Classical Heisenberg spins on the Shastry–Sutherland lattice, with J₁, J₂, J₃, J₄ and J₇

The infinite Shastry–Sutherland lattice has sites (1,−2), (−2,−1), (2,1), (−1,2), repeated with periods (6,0) and (0,6), with metric R² = x² + y². Each site has a classical unit vector S in three dimensions, and H = Σ J Sᵢ·Sⱼ, counting each pair once, with couplings labelled by symmetry class.

class | R² | example | pairs per site
1 | 8 | (4,−1) to (2,1) | 1/2
2 | 10 | (2,1) to (−1,2) | 2
3 | 20 | (−2,−1) to (2,1) | 1
4 | 32 | (1,−2) to (5,2) | 1/2
7 | 58 | (−5,−2) to (2,1) | 2

Bound the ground-state energy per site, E₀, for (J₁, J₂, J₃, J₄, J₇) = (20, 6, −14, 15, 4), (12, −3, 5, 2, 1), (5, 1, −3, −1, −1) and (−8, 5, −1, 7, 5).

Decimal bounds are rounded outwards (lower ones down, upper ones up). Gaps come from the printed bounds.

The Luttinger–Tisza method relaxes |S| = 1 on every site to ⟨|S|²⟩ = 1 on average. The energy is then a quadratic form in Fourier modes, so E₀ ≥ min λ(k), where λ is the lowest eigenvalue of Λ = ½ Σ J e^(ik·r), summed over the separations r from one sublattice to another. Here k·r = ux + vy, and the sublattices are those of (2,1), (1,−2), (−1,2) and (−2,−1). The nonzero upper entries are
Λ₁₂ = Λ₃₄ = (1/2)J₂(e^(i(−u+3v)) + e^(i(−u−3v))) + (1/2)J₇(e^(i(−7u+3v)) + e^(i(−7u−3v)))
Λ₁₃ = Λ₂₄ = (1/2)J₂(e^(i(3u+v)) + e^(i(−3u+v))) + (1/2)J₇(e^(i(3u+7v)) + e^(i(−3u+7v)))
Λ₁₄ = (1/2)J₁ e^(i(2u−2v)) + (1/2)J₃(e^(i(2u+4v)) + e^(i(−4u−2v))) + (1/2)J₄ e^(i(−4u+4v))
Λ₂₃ = (1/2)J₁ e^(i(−2u−2v)) + (1/2)J₃(e^(i(4u−2v)) + e^(i(−2u+4v))) + (1/2)J₄ e^(i(4u+4v))

Symmetric points of the zone, with some exact eigenvalues, are:
k₁ = (0°, 0°): (J₁ − 4J₂ + 2J₃ + J₄ − 4J₇)/2, (−J₁ − 2J₃ − J₄)/2 (×2), (J₁ + 4J₂ + 2J₃ + J₄ + 4J₇)/2
k₂ = (30°, 0°)
k₃ = (30°, 30°): (J₁ − 2J₃ + J₄)/2 (×2), (2J₃ − J₁ − J₄)/2 (×2)

For (20, 6, −14, 15, 4), in terms of each class's mean C = ⟨Sᵢ·Sⱼ⟩, the energy per site is E = 10C₁ + 12C₂ − 14C₃ + (15/2)C₄ + 8C₇ ≥ −103/2. A squared sum of the spins a, b, c, … of a cluster is never negative, and averaging it over the cluster's symmetry images constrains these means. Brackets give the classes of its pairs. Elaborate squares can do better than simple ones, but are listed only where they match the best bound from λ.
On the 4-site cluster a (1,−2), b (2,1), c (5,2), d (−2,5) [ab, bc in class 2; ac, bd in 4; ad, cd in 7], ⟨|a + b + c + d|²⟩ = 4 + 4C₂ + 4C₄ + 4C₇, so L₁ = 1 + C₂ + C₄ + C₇ ≥ 0.
On the 4-site cluster a (1,−2), b (−2,−1), c (2,1), d (5,2) [ab, ac, cd in 2; bc in 3; ad in 4; bd in 7], ⟨|a + 3b − 3c + d|²⟩ = 20 − 6C₂ − 18C₃ + 2C₄ + 6C₇, so L₂ = 10 − 3C₂ − 9C₃ + C₄ + 3C₇ ≥ 0.
On the rhombus a (1,−2), b (4,−1), c (2,1), d (5,2) [bc in 1; ab, ac, bd, cd in 2; ad in 4], ⟨|a + 3b + 3c + d|²⟩ = 20 + 18C₁ + 24C₂ + 2C₄, so L₃ = 10 + 9C₁ + 12C₂ + C₄ ≥ 0. So E + 63/2 = (19/3)L₁ + (5/9)L₂ + (11/18)L₃ + (9/2)(1 + C₁) + 9(1 − C₃) ≥ 0.
In floating point, λ = −33/2, −3.2016, −63/2 at the symmetric points. The least found is −63/2, at k₃.
Coplanar spins at azimuth k·r + φ on the site at r (one φ for each sublattice), with k = (30°, 30°), φ = (0°, 0°, −60°, 180°), all at polar angle 90° (as whenever none is given), have C = (−1, 0, 1, −1, 0) and E = −63/2. So E₀ = −63/2. Relative to the size of the upper bound, the gaps were 63% (bonds) and 0 (squares). The lower bound used only ⟨|S|²⟩ = 1, so it holds for every mode. The uniform mode has eigenvalue 47/2, so at magnetization M, E ≥ −63/2 + 55M², and a field h ≥ 110, which adds −hM, saturates the spins.

For (12, −3, 5, 2, 1), E = 6C₁ − 6C₂ + 5C₃ + C₄ + 2C₇ ≥ −20.
On the sites of L₃, ⟨|b + c − a − d|²⟩ = 4 + 2C₁ − 8C₂ + 2C₄, so L₄ = 2 + C₁ − 4C₂ + C₄ ≥ 0.
On a (−2,−1), b (2,1), c (5,2), d (1,4) [bc, bd in 2; ab, cd in 3; ad in a further class 5, with R² = 34; ac in 7], ⟨|a + b + c + d|²⟩ = 4 + 4C₂ + 4C₃ + 2C₇ + 2C₅, so 2 + 2C₂ + 2C₃ + C₇ + C₅ ≥ 0. On a (1,−2), b (−2,−1), c (−4,1), d (2,1), e (−1,2), f (1,4) [bc, ef in 1; ab, ad, be, ce, de, df in 2; ae, bd in 3; ac, bf, cf in 5; af, cd in a further class 6, with R² = 36], ⟨|a − 2b − c − d + 2e + f|²⟩ = 12 + 8C₁ − 24C₂ + 8C₃ − 8C₅ + 4C₆, so 3 + 2C₁ − 6C₂ + 2C₃ − 2C₅ + C₆ ≥ 0. On a (1,−2), b (−2,−1), c (2,1), d (−1,2), e (5,2), f (1,4), g (−2,5) [df in 1; ab, ac, bd, cd, ce, cf, dg, fg in 2; ad, bc, ef in 3; ae, cg in 4; bf in 5; af, bg, de in 6; ag, be, eg in 7], ⟨|2b + c + e + f − a − d − g|²⟩ = 10 − 2C₁ − 8C₂ + 8C₃ − 4C₄ + 4C₇ + 4C₅ − 8C₆, so 5 − C₁ − 4C₂ + 4C₃ − 2C₄ + 2C₇ + 2C₅ − 4C₆ ≥ 0. Adding these three with weights 6, 4 and 1 cancels C₅ and C₆ and leaves L₅ = 29 + 7C₁ − 16C₂ + 24C₃ − 2C₄ + 8C₇ ≥ 0. So E + 12 = (1/3)L₁ + (3/4)L₄ + (5/24)L₅ + (91/24)(1 + C₁) + (1/3)(1 + C₄) ≥ 0.
Here λ = −12, −6.4031, −2 at the symmetric points. The least found is −12, at k₁.
Collinear spins with k = (0°, 0°), φ = (0°, 180°, 0°, 180°) have C = (−1, 0, −1, −1, 0) and E = −12. So E₀ = −12. The gaps were 67% (bonds) and 0 (squares).

For (5, 1, −3, −1, −1), E = (5/2)C₁ + 2C₂ − 3C₃ − (1/2)C₄ − 2C₇ ≥ −10.
On a (1,−2), b (−4,1), c (2,1), d (−1,2), e (1,4) [de in 1; ac, bd, cd, ce in 2; ad in 3; ab, be in 5; ae, bc in 6], ⟨|b + c + 2d + e − a|²⟩ = 8 + 4C₁ + 8C₂ − 4C₃, so L₆ = 2 + C₁ + 2C₂ − C₃ ≥ 0.
On the sites of L₂, ⟨|a + b − c − d|²⟩ = 4 + 2C₂ − 2C₃ − 2C₄ − 2C₇, so L₇ = 2 + C₂ − C₃ − C₄ − C₇ ≥ 0.
On a (1,−2), b (−2,−1), c (2,1), d (−1,2), e (5,2), f (−2,5) [ab, ac, bd, cd, ce, df in 2; ad, bc in 3; ae, cf in 4; bf, de in 6; af, be, ef in 7], ⟨|a − b + c − d + e − f|²⟩ = 6 + 4C₂ − 4C₃ − 6C₇, so L₈ = 3 + 2C₂ − 2C₃ − 3C₇ ≥ 0. So E + 13/2 = (1/4)L₆ + (1/2)L₇ + (1/2)L₈ + (9/4)(1 + C₁) + (5/4)(1 − C₃) ≥ 0.
Here λ = −1, −3.6056, −5 at the symmetric points. The least found is −5.0563, at k = (23.9°, 23.9°). A grid of N steps along each reciprocal period misses at most B(2π/N)²/8, where B sums bounds on Λ's second derivatives in those phases. With B = 58/9, the grids N = 8, 64, 8192 (refined only where needed, in interval arithmetic) have the least λ = −5.0438, −5.0553, −5.0563, and so prove E₀ ≥ −5.55, −5.0631, −5.0564. The eigenvector there would need |S|² = (0.02, 1.98, 1.98, 0.02) on the sublattices.
Coplanar spins with k = (30°, 30°), φ = (0°, 0°, −60°, 180°) have C = (−1, 0, 1, −1, 0) and E = −5. Noncoplanar spins, optimized in the 32-site cell with periods (6,6), (24,−24) (directions not listed), have C = (−0.9520, −0.0477, 0.9412, −0.6591, 0.0264) and E ≤ −5.0222. So −5.0564 ≤ E₀ ≤ −5.0222. The gaps were 99% (bonds), 29% (squares) and 0.68% (Luttinger–Tisza).

For (−8, 5, −1, 7, 5), E = −4C₁ + 10C₂ − C₃ + (7/2)C₄ + 10C₇ ≥ −57/2. Better, E + 43/2 = (7/2)L₁ + 4(1 − C₁) + (13/2)(1 + C₂) + (1 − C₃) + (13/2)(1 + C₇) ≥ 0.
Here λ = −43/2, −15/2, −1/2 at the symmetric points. The least found is −43/2, at k₁.
Collinear spins with k = (0°, 0°), φ = (0°, 180°, 180°, 0°) have C = (1, −1, 1, 1, −1) and E = −43/2. So E₀ = −43/2. The gaps were 33% (bonds) and 0 (squares).